Closed-walk bounds for the Γ-matrix Kitaev model on a five-coordinated trigonal net, K = (1, 1, 1)

Spins 3/2, each with five anticommuting Hermitian matrices Γ that square to 1, sit on an infinite five-coordinated trigonal net. Its 3D cell has six sites (A1 to A6), and A6(0,1,0) is A6 shifted by (0,1,0) cells. Each cell's 15 bonds form three symmetry classes:
class 1, K₁ = 1: A1–A3, A2–A6(0,1,0), A4–A5 (making dimers)
class 2, K₂ = 1: A1–A3(1,0,0), A1–A3(0,−1,0), A2–A6, A2–A6(−1,0,0), A4–A5(−1,0,0), A4–A5(−1,−1,0) (making chains)
class 3, K₃ = 1: A1–A2, A1–A2(0,−1,0), A3–A4, A3–A4(−1,0,0), A5–A6(0,0,1), A5–A6(1,1,1) (making chains)
A site uses a different Γ for each of its bonds in H = Σ K ΓᵢΓⱼ. Bound the ground-state energy per site, e, without assuming a flux sector.

Bounds are rounded outwards (lower ones down, upper ones up). Gaps come from the printed bounds.

Kitaev's mapping turns H into free Majorana fermions with conserved bond signs uᵢⱼ = −uⱼᵢ = ±1. For the best signs, e = −⟨|ε|⟩/2, averaged over the eigenvalues ε of Mᵢⱼ = iKuᵢⱼ. Row sums show |ε| ≤ 5. The moments μₙ = ⟨εⁿ⟩ count closed walks, and odd loops cancel against their reverses. Let w₁ be the mean product of iu around these loops, from −1 (π flux) to 1:
w₁: A1–A2–A1(0,1,0)–A3, six squares a cell
With ΣK² = 5 at A1,
  μ₂ = 5
  μ₄ = 45 + 8w₁
  μ₆ = 485 + 192w₁ + 72v
where −1 ≤ v ≤ 1 averages the 36 further loops a cell that 6 steps can trace.

Cauchy–Schwarz gives e ≥ −√μ₂/2 ≥ −1.1181. An even polynomial that touches t = |ε| from above at 2 and 3 uses more:
  1116 + 583t² − 32t⁴ + t⁶ − 1500t = (t − 2)²(t − 3)²(31 + 10t + t²) ≥ 0.
Averaging gives 1500⟨|ε|⟩ ≤ 3076 − 64w₁ + 72v, which is at most 3212, at w₁ = −1 and v = 1. So e ≥ −803/750 > −1.0707.

For a trial sector, take u = 1 along each bond as listed, but −1 on A4–A5, A1–A3(1,0,0), A1–A2(0,−1,0), A2(0,0,1)–A6(−1,0,1), A1(0,0,1)–A2(0,−1,1), A3(0,0,1)–A4(0,0,1) and A5(0,0,1)–A6(0,0,2), repeated by (1,2,0), (1,1,−1) and (1,0,0). Then w₁ = −1, and this sector has μ₄ = 37 and μ₆ = 321. Hölder's inequality gives e ≤ −√(μ₂³/μ₄)/2 ≤ −0.9190, and polynomials under |ε| of degree 8 and 32 give −1.0029 and −1.0313. An uncertified band sum is −1.0331.

Any even polynomial above |ε| on [0, 5] bounds e from below once every loop is given its worst flux. A linear program picks one of each degree, and Sturm's theorem checks it. The last two columns describe the uncertified optimum, and like the gap they use the loop relations.
degree | loop types | e ≥ | with loop relations | relative gap to −1.0313 | touches at t | w₁
2 | 0 | −1.1181 | −1.1181 | 8.4% | 2.2 | –
4 | 1 | −1.0911 | −1.0911 | 5.8% | 2.1, 5.0 | −1
6 | 9 | −1.0679 | −1.0541 | 2.2% | 1.5, 3.1 | −1
8 | 49 | −1.0679 | −1.0524 | 2.0% | 1.5, 3.0, 5.0 | −1
10 | 400 | −1.0679 | −1.0480 | 1.6% | 1.3, 2.6, 3.4 | −0.98
The 11558 loop relations at degree 10 are among the linear inequalities that follow when two loops' signs fix that of a third.

The best lower bound is the table's entry for degree 10 with loop relations, from a separate polynomial that isn't printed. So −1.0480 ≤ e ≤ −1.0313. At degree 10 with the loop relations, w₁ ≥ −0.4 would force e ≥ −1.0311, so over 70% of those squares have π flux.